A one-dimensional cluster A₄B with contact forces

The real line holds four bosons A of mass 1 and one particle B of mass 3. H = Σpᵢ²/2mᵢ + Σgᵢⱼδ(xᵢ − xⱼ) over ten pairs (ħ = 1), where g(AA) = −3 and g(AB) = −4. Is A₄B stable, and where is the bottom E of its spectrum?

Decimal bounds, including those on the margin of stability, are rounded outwards (lower ones down, upper ones up). Percentages come from the printed bounds.

A pair of reduced mass μ has the cusp exp(−κ|x|), with κ = −μg: κ(AA) = 3 × 1/2 = 3/2 and κ(AB) = 4 × 3/4 = 3. So A₂ is bound at −½ × 3/2 × 3 = −9/4 and AB is bound at −½ × 3 × 4 = −6.

Hall–Post: the internal kinetic energy is the sum of the pairs' relative ones with weights (mᵢ + mⱼ)/7, and each weight divides that pair's energy. That gives E ≥ −6 × (9/4)/(2/7) − 4 × 6/(4/7) = −357/4 = −89.2500.

Barta: E is at least the least Hψ/ψ of any positive ψ. The product ψ of the ten cusps cancels every δ, and decays in each gap at the rate a = Σκ of the pairs spanning it. With vᵢ = −∂ᵢ ln ψ/mᵢ, the three orderings up to reflection have
ordering | a | v | Hψ/ψ = −Σ½mv² | probability
AAAAB | 15/2, 12, 27/2, 12 | −15/2, −9/2, −3/2, 3/2, 4 | −225/8 − 81/8 − 9/8 − 9/8 − 24 = −129/2 | 2/7
AAABA | 15/2, 12, 27/2, 15/2 | −15/2, −9/2, −3/2, 2, 15/2 | −225/8 − 81/8 − 9/8 − 6 − 225/8 = −147/2 | 16/35
AABAA | 15/2, 12, 12, 15/2 | −15/2, −9/2, 0, 9/2, 15/2 | −225/8 − 81/8 − 81/8 − 225/8 = −153/2 | 9/35
The least value, in AABAA, proves E ≥ −153/2 = −76.5000. The probabilities go as 1/Πa, halved for AABAA with no separate mirror image, and averaging gives E ≤ −717/10 = −71.7000.

The v need not be a gradient. Squaring ∂ᵢ + mᵢvᵢ proves E ≥ −max Σ½mv² whenever the separation speeds of two neighbours, before and after their exchange, add up to at least −2g: 6 for AA and 8 for AB. The optimum rounds to this, with v reversed and negated in mirror images.
ordering | v | Σ½mv²
AAAAB | −7.75, −4.75, −1.75, 1.25, 4.34 | 71.8784
AAABA | −7.53, −4.53, −1.53, 2.17, 7.08 | 71.9079
AABAA | −7.3, −4.3, 0, 4.3, 7.3 | 71.78
In AAABA, for instance, AA has 2 × 3 = 6, AB has 3.7 + 4.3 = 8 with AABAA and BA has 4.91 + 3.09 = 8 with AAAAB. Hence E ≥ −71.9079.

For an upper bound, let the rate in a gap depend freely on the two groups that it separates: a = 7.4 for A–A₃B, 12.6 for B–A₄, 11.9 for A₂–A₂B and 13.7 for AB–A₃.
ordering | probability, rounded to sum to 1 | v | Σ½mv² | contacts Σga
AAAAB | 0.2715 | −7.4, −4.5, −1.8, 1.1, 4.2 | 66.19 | −22.2 − 35.7 − 41.1 − 50.4 = −149.4
AAABA | 0.4624 | −7.4, −4.5, −1.8, 2.1, 7.4 | 73.12 | −22.2 − 35.7 − 54.8 − 29.6 = −142.3
AABAA | 0.2661 | −7.4, −4.5, 0, 4.5, 7.4 | 75.01 | −22.2 − 47.6 − 47.6 − 22.2 = −139.6
The unrounded entries give E ≤ −71.7680, and sums of 3, 8 and 24 such functions, with identical particles told apart and then symmetrized, give −71.8011, −71.8106 and −71.8135 (7.5 s).

Against E ≤ −71.8135, relative gaps are 24% for Hall–Post, 6.5% for Barta and 0.072% for the unrounded v, whose bound is −71.8652 (10 ms). Uncertified, the optimum's multipliers (and the trial state) give probability 0.470 (0.466) to AAABA, 0.275 (0.269) to AABAA and 0.255 (0.265) to AAAAB, while ⟨δ⟩ is 3.67 (3.66) for AA and 4.85 (4.86) for AB.

The same bound on the fragments gives thresholds of at least −39.6865 for A + A₃B, −45/2 for B + A₄, at least −20.7308 for A₂ + A₂B and −15 for AB + A₃. So A₄B is stable, by at least 32.1270, or about 45% of |E|.